A lower bound worked in full for trisulfane (HSSSH), (4e, 4o)

The model geometry is C2, with these bond lengths in Å: S1–S2, S2–S3 2.07; S1–H1, S3–H2 1.35. Angles: S3–S2–S1 107°, H1–S1–S2 98°. Dihedral: S3–S2–S1–H1 86°. H is the Coulomb Hamiltonian of 4 electrons in the 4 natural orbitals of a ¹A CASSCF/def2-SVP solution, with 23 inner orbitals (12 a, 11 b) kept full.

Orbitals (C2 labels; main atomic weights):
1 (a): σ(S–H); S1/S3 3p 56%, H 1s 41%
2 (b): σ(S–H); S1/S3 3p 53%, H 1s 43%
3 (a): σ*(S–H); H 1s 51%, S1/S3 3p 37%
4 (b): σ*(S–H); H 1s 51%, S1/S3 3p 38%

With E_pq = Σ_σ a†_pσ a_qσ, and leaving out the constant energy of the nuclei and inner orbitals, H = Σ h_pq E_pq + ½ Σ (pq|rs)(E_pq E_rs − δ_qr E_ps). The integrals below, rounded to whole millihartrees (mEh), define this finite model, whose lower bounds say nothing about the continuum. Those not related to them by permutation symmetry are zero.
h₁₁ = −1466, h₂₂ = −1444, h₃₃ = −801, h₄₄ = −783, h₁₃ = 41, h₂₄ = 47
(11|11) = 354, (22|22) = 353, (33|33) = 369, (44|44) = 365, (11|22) = 353, (11|33) = 350, (11|44) = 349, (22|33) = 350, (22|44) = 349, (33|44) = 367
(12|12) = 213, (13|13) = 73, (14|14) = 74, (23|23) = 76, (24|24) = 73, (34|34) = 228
(11|13) = −27, (11|24) = −27, (12|14) = −34, (12|23) = −42, (12|34) = 210, (13|22) = −29, (13|24) = 73, (13|33) = −42, (13|44) = −40, (14|23) = 74, (14|34) = −47, (22|24) = −30, (23|34) = −55, (24|33) = −43, (24|44) = −41

Enclose its lowest singlet energy E by a trial state and a certificate short enough to check.

Energy bounds are rounded outwards (lower ones down, upper ones up), and floors on eigenvalues and the certificate's constant are rounded down. Gaps come from the printed energies.

The determinant Φ with occupations |2200⟩ has E₀ = 2h₁₁ + 2h₂₂ + (11|11) + (22|22) + 4(11|22) − 2(12|12) = −4127. These orthogonal functions have its spin:
E₃₂²Φ/2, with coupling to Φ (23|23) = 76, lies −2h₂₂ + 2h₃₃ − (22|22) + (33|33) − 4(11|22) + 4(11|33) + 2(12|12) − 2(13|13) = 1570 above it
E₃₁E₄₂Φ, with squared norm 4 and coupling to Φ 4(13|24) − 2(14|23) = 144
E₄₁²Φ/2, with coupling to Φ (14|14) = 74
E₄₂²Φ/2, with coupling to Φ (24|24) = 73
E₃₁²Φ/2, with coupling to Φ (13|13) = 73
On Φ and these, H − E₀ has the lower triangle [0; 76, 1570; 144, −568, 6406; 74, 0, −568, 1641; 73, 228, −128, 213, 1596; 73, 213, −128, 228, 0, 1607]. The coefficients 1, −0.05, −0.03, −0.05, −0.03, −0.03 give E ≤ −4127 − 16.9472/1.0104 ≤ −4143.77. Full CI, which is numerically exact, gives E ≤ −4158.843, so the correlation energy E₀ − E is 31.843 mEh.

On 4 electrons, H is a sum over pairs of K = (h + h′)/3 + v, where h and h′ act on the pair's two electrons and v is their repulsion. A singlet has on average 3 singlet and 3 triplet pairs. Each costs at least K's lowest eigenvalue for its spin (the D condition). The normalized pair 11 has 2×(−1466)/3 + 354 = −623.3, and 12 has (−1466 − 1444)/3 + 353 ± 213. Here are K's blocks, as rounded lower triangles, each with a floor on its eigenvalues that was proved by exact elimination.
Singlet 11, 13, 22, 24, 33, 44: [−623.3; −18.9, −332.7; 213.0, −59.4, −609.7; −48.1, 284.0, −20.3, −320.3; 73.0, −40.1, 76.0, −77.8, −165.0; 74.0, −66.5, 73.0, −35.8, 228.0, −157.0] ≥ −835.0
Singlet 12, 14, 23, 34: [−404.0; −45.3, −326.7; −57.3, 283.0, −322.3; 147.0, −73.3, −82.3, 67.0] ≥ −607.9
Triplet 12, 14, 23, 34: [−830.0; 22.7, −474.7; −26.7, 137.0, −474.3; −1.0, 20.7, −27.7, −389.0] ≥ −835.6
Triplet 13, 24: [−478.7; 136.0, −466.3] ≥ −608.7
So E ≥ −3×835.0 − 3×835.6 = −5011.8, a gap of 2679% of the correlation energy.

Holes give the Q condition. The full shell has the Fock elements F₁₁ = −1466 + 354 + 2×353 − 213 + 2×350 − 73 + 2×349 − 74 = 632, F₂₂ = −1444 + 353 + 2×353 − 213 + 2×350 − 76 + 2×349 − 73 = 651, F₃₃ = −801 + 369 + 2×350 − 73 + 2×350 − 76 + 2×367 − 228 = 1325, F₄₄ = −783 + 365 + 2×349 − 74 + 2×349 − 73 + 2×367 − 228 = 1337, F₁₃ = −77 and F₂₄ = −75, and the energy tr(h + F) = −549. Its 4 holes have −F for h and the same repulsion, and form 3 singlet and 3 triplet pairs.
Singlet 11, 13, 22, 24, 33, 44: [−67.3; −1.9, −229.3; 213.0, −59.4, −81.0; −48.1, 284.0, −7.1, −240.7; 73.0, −23.1, 76.0, −77.8, −514.3; 74.0, −66.5, 73.0, −22.6, 228.0, −526.3] ≥ −758.9
Singlet 12, 14, 23, 34: [138.3; −36.0, −233.3; −45.3, 283.0, −232.7; 147.0, −61.3, −73.0, −292.3] ≥ −516.4
Triplet 12, 14, 23, 34: [−287.7; 32.0, −381.3; −38.7, 137.0, −384.7; −1.0, 32.7, −37.0, −748.3] ≥ −758.8
Triplet 13, 24: [−375.3; 136.0, −386.7] ≥ −517.2
So E ≥ −549 − 3×758.9 − 3×758.8 = −5102.1, a gap of 2962%.

Subtracting squares first does better. Let γ_pq = ⟨E_pq⟩ and Γ_pq,rs = Σ_στ ⟨a†_pσ a†_qτ a_sτ a_rσ⟩ = Γ_qp,sr = Γ_rs,pq in a real state, so that ⟨H⟩ = Σ h_pq γ_pq + ½ Σ (pr|qs) Γ_pq,rs. ‖B‖² is ⟨B†B⟩ summed over any spin components, P†_pq = a†_p↑a†_q↓ + a†_q↑a†_p↓ (one term if p = q), and σ_pq = a†_p σ a_q with Pauli's matrices.
s₁ = ‖P†₁₂ − 0.53P†₂₃ − 0.45P†₁₄ + 0.11P†₃₄‖² = 2.991 − 1.2025γ₁₁ − 1.2809γ₂₂ − 0.293γ₃₃ − 0.2146γ₄₄ + 1.159γ₁₃ + 1.0166γ₂₄ + Γ₁₂,₁₂ + Γ₁₂,₂₁ + 0.2025Γ₁₄,₁₄ + 0.2025Γ₁₄,₄₁ + 0.2809Γ₂₃,₂₃ + 0.2809Γ₂₃,₃₂ + 0.0121Γ₃₄,₃₄ + 0.0121Γ₃₄,₄₃ − 0.9Γ₁₂,₁₄ − 1.06Γ₁₂,₂₃ − 1.06Γ₁₂,₃₂ + 0.22Γ₁₂,₃₄ − 0.9Γ₁₂,₄₁ + 0.22Γ₁₂,₄₃ + 0.477Γ₁₄,₂₃ + 0.477Γ₁₄,₃₂ − 0.099Γ₁₄,₃₄ − 0.099Γ₁₄,₄₃ − 0.1166Γ₂₃,₃₄ − 0.1166Γ₂₃,₄₃
s₂ = ‖P†₁₁ + 0.96P†₂₂ + 0.11P†₃₃ + 0.11P†₄₄‖² = 1.9458 − γ₁₁ − 0.9216γ₂₂ − 0.0121γ₃₃ − 0.0121γ₄₄ + 0.5Γ₁₁,₁₁ + 0.4608Γ₂₂,₂₂ + 0.00605Γ₃₃,₃₃ + 0.00605Γ₄₄,₄₄ + 0.96Γ₁₁,₂₂ + 0.11Γ₁₁,₃₃ + 0.11Γ₁₁,₄₄ + 0.1056Γ₂₂,₃₃ + 0.1056Γ₂₂,₄₄ + 0.0121Γ₃₃,₄₄
s₃ = ‖P†₂₃ + 0.91P†₁₂ + 0.88P†₁₄ + 0.09P†₃₄‖² = 5.2212 − 1.6025γ₁₁ − 1.8281γ₂₂ − 1.0081γ₃₃ − 0.7825γ₄₄ − 1.9784γ₁₃ − 1.7816γ₂₄ + 0.8281Γ₁₂,₁₂ + 0.8281Γ₁₂,₂₁ + 0.7744Γ₁₄,₁₄ + 0.7744Γ₁₄,₄₁ + Γ₂₃,₂₃ + Γ₂₃,₃₂ + 0.0081Γ₃₄,₃₄ + 0.0081Γ₃₄,₄₃ + 1.6016Γ₁₂,₁₄ + 1.82Γ₁₂,₂₃ + 1.82Γ₁₂,₃₂ + 0.1638Γ₁₂,₃₄ + 1.6016Γ₁₂,₄₁ + 0.1638Γ₁₂,₄₃ + 1.76Γ₁₄,₂₃ + 1.76Γ₁₄,₃₂ + 0.1584Γ₁₄,₃₄ + 0.1584Γ₁₄,₄₃ + 0.18Γ₂₃,₃₄ + 0.18Γ₂₃,₄₃
s₄ = ‖P†₁₃ + 0.82P†₂₄ − 0.35P†₁₁‖² = 3.4673 − 1.1225γ₁₁ − 0.6724γ₂₂ − γ₃₃ − 0.6724γ₄₄ + 0.7γ₁₃ + 0.06125Γ₁₁,₁₁ + Γ₁₃,₁₃ + Γ₁₃,₃₁ + 0.6724Γ₂₄,₂₄ + 0.6724Γ₂₄,₄₂ − 0.7Γ₁₁,₁₃ − 0.574Γ₁₁,₂₄ + 1.64Γ₁₃,₂₄ + 1.64Γ₁₃,₄₂
s₅ = ‖P†₁₃ + 0.86P†₂₄ − 0.41P†₂₂ − 0.04P†₃₃‖² = 3.6489 − γ₁₁ − 0.9077γ₂₂ − 1.0016γ₃₃ − 0.7396γ₄₄ + 0.08γ₁₃ + 0.7052γ₂₄ + Γ₁₃,₁₃ + Γ₁₃,₃₁ + 0.08405Γ₂₂,₂₂ + 0.7396Γ₂₄,₂₄ + 0.7396Γ₂₄,₄₂ + 0.0008Γ₃₃,₃₃ − 0.82Γ₁₃,₂₂ + 1.72Γ₁₃,₂₄ − 0.08Γ₁₃,₃₃ + 1.72Γ₁₃,₄₂ − 0.7052Γ₂₂,₂₄ + 0.0164Γ₂₂,₃₃ − 0.0688Γ₂₄,₃₃
s₆ = ‖σ₁₄ + 0.98σ₂₃ − 0.11σ₃₂ − 0.11σ₄₁‖² = 0.0363γ₁₁ + 0.0363γ₂₂ + 2.8812γ₃₃ + 3γ₄₄ − 2.0242Γ₁₄,₁₄ − 1.0121Γ₁₄,₄₁ − 1.945Γ₂₃,₂₃ − 0.9725Γ₂₃,₃₂ + 0.66Γ₁₁,₄₄ + 0.8712Γ₁₂,₃₄ + 0.4356Γ₁₂,₄₃ − 3.9684Γ₁₃,₂₄ − 1.9842Γ₁₃,₄₂ + 0.6468Γ₂₂,₃₃
s₇ = ‖σ₁₃ + 0.94σ₂₄ − 0.11σ₄₂ − 0.1σ₃₁‖² = 0.03γ₁₁ + 0.0363γ₂₂ + 3γ₃₃ + 2.6508γ₄₄ − 2.02Γ₁₃,₁₃ − 1.01Γ₁₃,₃₁ − 1.7914Γ₂₄,₂₄ − 0.8957Γ₂₄,₄₂ + 0.6Γ₁₁,₃₃ + 0.408Γ₁₂,₃₄ + 0.816Γ₁₂,₄₃ − 3.804Γ₁₄,₂₃ − 1.902Γ₁₄,₃₂ + 0.6204Γ₂₂,₄₄
s₈ = ‖E₂₃ + 0.11E₄₁‖² = 0.0121γ₁₁ + γ₃₃ + 0.0121Γ₁₄,₄₁ + Γ₂₃,₃₂ + 0.22Γ₁₂,₄₃

In ⟨H⟩ − 170.4s₁ − 219s₂ − 56s₃ − 94s₄ − 88s₅ − 37s₆ − 40.3s₇ − 6.6s₈, these coefficients change:
constant: −2.991×170.4 − 1.9458×219 − 5.2212×56 − 3.4673×94 − 3.6489×88 ≥ −1875.22
γ₁₁: −1466 + 1.2025×170.4 + 219 + 1.6025×56 + 1.1225×94 + 88 − 0.0363×37 − 0.03×40.3 − 0.0121×6.6 ≈ −761.47
γ₂₂: −1444 + 1.2809×170.4 + 0.9216×219 + 1.8281×56 + 0.6724×94 + 0.9077×88 − 0.0363×37 − 0.0363×40.3 ≈ −781.25
γ₃₃: −801 + 0.293×170.4 + 0.0121×219 + 1.0081×56 + 94 + 1.0016×88 − 2.8812×37 − 3×40.3 − 6.6 ≈ −743.93
γ₄₄: −783 + 0.2146×170.4 + 0.0121×219 + 0.7825×56 + 0.6724×94 + 0.7396×88 − 3×37 − 2.6508×40.3 ≈ −789.5
γ₁₃: 82 − 1.159×170.4 + 1.9784×56 − 0.7×94 − 0.08×88 ≈ −77.54
γ₂₄: 94 − 1.0166×170.4 + 1.7816×56 − 0.7052×88 ≈ −41.52
Γ₁₁,₁₁: 177 − 0.5×219 − 0.06125×94 ≈ 61.74
Γ₁₂,₁₂: 353 − 170.4 − 0.8281×56 ≈ 136.23
Γ₁₂,₂₁: 213 − 170.4 − 0.8281×56 ≈ −3.77
Γ₁₃,₁₃: 350 − 94 − 88 + 2.02×40.3 ≈ 249.41
Γ₁₃,₃₁: 73 − 94 − 88 + 1.01×40.3 ≈ −68.3
Γ₁₄,₁₄: 349 − 0.2025×170.4 − 0.7744×56 + 2.0242×37 ≈ 346.02
Γ₁₄,₄₁: 74 − 0.2025×170.4 − 0.7744×56 + 1.0121×37 − 0.0121×6.6 ≈ 33.5
Γ₂₂,₂₂: 176.5 − 0.4608×219 − 0.08405×88 ≈ 68.19
Γ₂₃,₂₃: 350 − 0.2809×170.4 − 56 + 1.945×37 ≈ 318.1
Γ₂₃,₃₂: 76 − 0.2809×170.4 − 56 + 0.9725×37 − 6.6 ≈ 1.52
Γ₂₄,₂₄: 349 − 0.6724×94 − 0.7396×88 + 1.7914×40.3 ≈ 292.9
Γ₂₄,₄₂: 73 − 0.6724×94 − 0.7396×88 + 0.8957×40.3 ≈ −19.19
Γ₃₃,₃₃: 184.5 − 0.00605×219 − 0.0008×88 ≈ 183.1
Γ₃₄,₃₄: 367 − 0.0121×170.4 − 0.0081×56 ≈ 364.48
Γ₃₄,₄₃: 228 − 0.0121×170.4 − 0.0081×56 ≈ 225.48
Γ₄₄,₄₄: 182.5 − 0.00605×219 ≈ 181.18
Γ₁₁,₁₃: −54 + 0.7×94 = 11.8
Γ₁₁,₂₂: 213 − 0.96×219 = 2.76
Γ₁₁,₂₄: −68 + 0.574×94 ≈ −14.04
Γ₁₁,₃₃: 73 − 0.11×219 − 0.6×40.3 = 24.73
Γ₁₁,₄₄: 74 − 0.11×219 − 0.66×37 = 25.49
Γ₁₂,₁₄: −54 + 0.9×170.4 − 1.6016×56 ≈ 9.67
Γ₁₂,₂₃: −84 + 1.06×170.4 − 1.82×56 ≈ −5.3
Γ₁₂,₃₂: −58 + 1.06×170.4 − 1.82×56 ≈ 20.7
Γ₁₂,₃₄: 146 − 0.22×170.4 − 0.1638×56 − 0.8712×37 − 0.408×40.3 ≈ 50.66
Γ₁₂,₄₁: −68 + 0.9×170.4 − 1.6016×56 ≈ −4.33
Γ₁₂,₄₃: 148 − 0.22×170.4 − 0.1638×56 − 0.4356×37 − 0.816×40.3 − 0.22×6.6 ≈ 50.89
Γ₁₃,₂₂: −84 + 0.82×88 = −11.84
Γ₁₃,₂₄: 420 − 1.64×94 − 1.72×88 + 3.9684×37 ≈ 261.31
Γ₁₃,₃₃: −84 + 0.08×88 = −76.96
Γ₁₃,₄₂: 148 − 1.64×94 − 1.72×88 + 1.9842×37 ≈ −84.1
Γ₁₄,₂₃: 420 − 0.477×170.4 − 1.76×56 + 3.804×40.3 ≈ 393.46
Γ₁₄,₃₂: 146 − 0.477×170.4 − 1.76×56 + 1.902×40.3 ≈ 42.81
Γ₁₄,₃₄: −80 + 0.099×170.4 − 0.1584×56 ≈ −72
Γ₁₄,₄₃: −94 + 0.099×170.4 − 0.1584×56 ≈ −86
Γ₂₂,₂₄: −60 + 0.7052×88 ≈ 2.06
Γ₂₂,₃₃: 76 − 0.1056×219 − 0.0164×88 − 0.6468×37 ≈ 27.5
Γ₂₂,₄₄: 73 − 0.1056×219 − 0.6204×40.3 ≈ 24.87
Γ₂₃,₃₄: −110 + 0.1166×170.4 − 0.18×56 ≈ −100.21
Γ₂₃,₄₃: −86 + 0.1166×170.4 − 0.18×56 ≈ −76.21
Γ₂₄,₃₃: −110 + 0.0688×88 ≈ −103.95
Γ₃₃,₄₄: 228 − 0.0121×219 ≈ 225.35
Sharing each, unrounded, among its equal moments gives new integrals, and a new K.
Singlet 11, 13, 22, 24, 33, 44: [−384.16; −9.93, −320.69; 2.76, −8.37, −384.46; −9.93, 88.60, −8.33, −249.87; 24.73, −72.70, 27.50, −73.50, −129.75; 25.49, −66.47, 24.87, −67.77, 225.35, −163.98] ≥ −387.47
Singlet 12, 14, 23, 34: [−381.79; −4.25, −137.47; −5.22, 218.14, −188.78; 50.77, −91.92, −95.13, 78.83] ≥ −387.47
Triplet 12, 14, 23, 34: [−374.24; 0.08, −204.46; −0.08, 175.33, −191.81; −0.11, −5.92, −5.08, −372.14] ≥ −374.26
Triplet 13, 24: [−184.10; 172.71, −211.49] ≥ −371.05
So E ≥ −1875.22 − 3×387.47 − 3×374.26 = −4160.41, a gap of 4.9%, and with the short trial state −4160.41 ≤ E ≤ −4143.77.

What each square buys, with the weights optimized afresh each time:
square | E ≥ with those up to it | E ≥ with all but it
s₁ | −4623 | −4566
s₂ | −4275.1 | −4572
s₃ | −4224.2 | −4256.5
s₄ | −4190.8 | −4193.1
s₅ | −4171.4 | −4182.9
s₆ | −4169.3 | −4169.3
s₇ | −4160.6 | −4169.2
s₈ | −4160.3 | −4160.6

A semidefinite program over all squares of aa, a†a† and a†a (DQG) certifies −4158.848 (a gap of 0.016%, in 0.02 s). Adding T1 and T2′, the sums of two squares of cubic operators whose three-electron terms cancel, gives −4158.844 (exact but for rounding).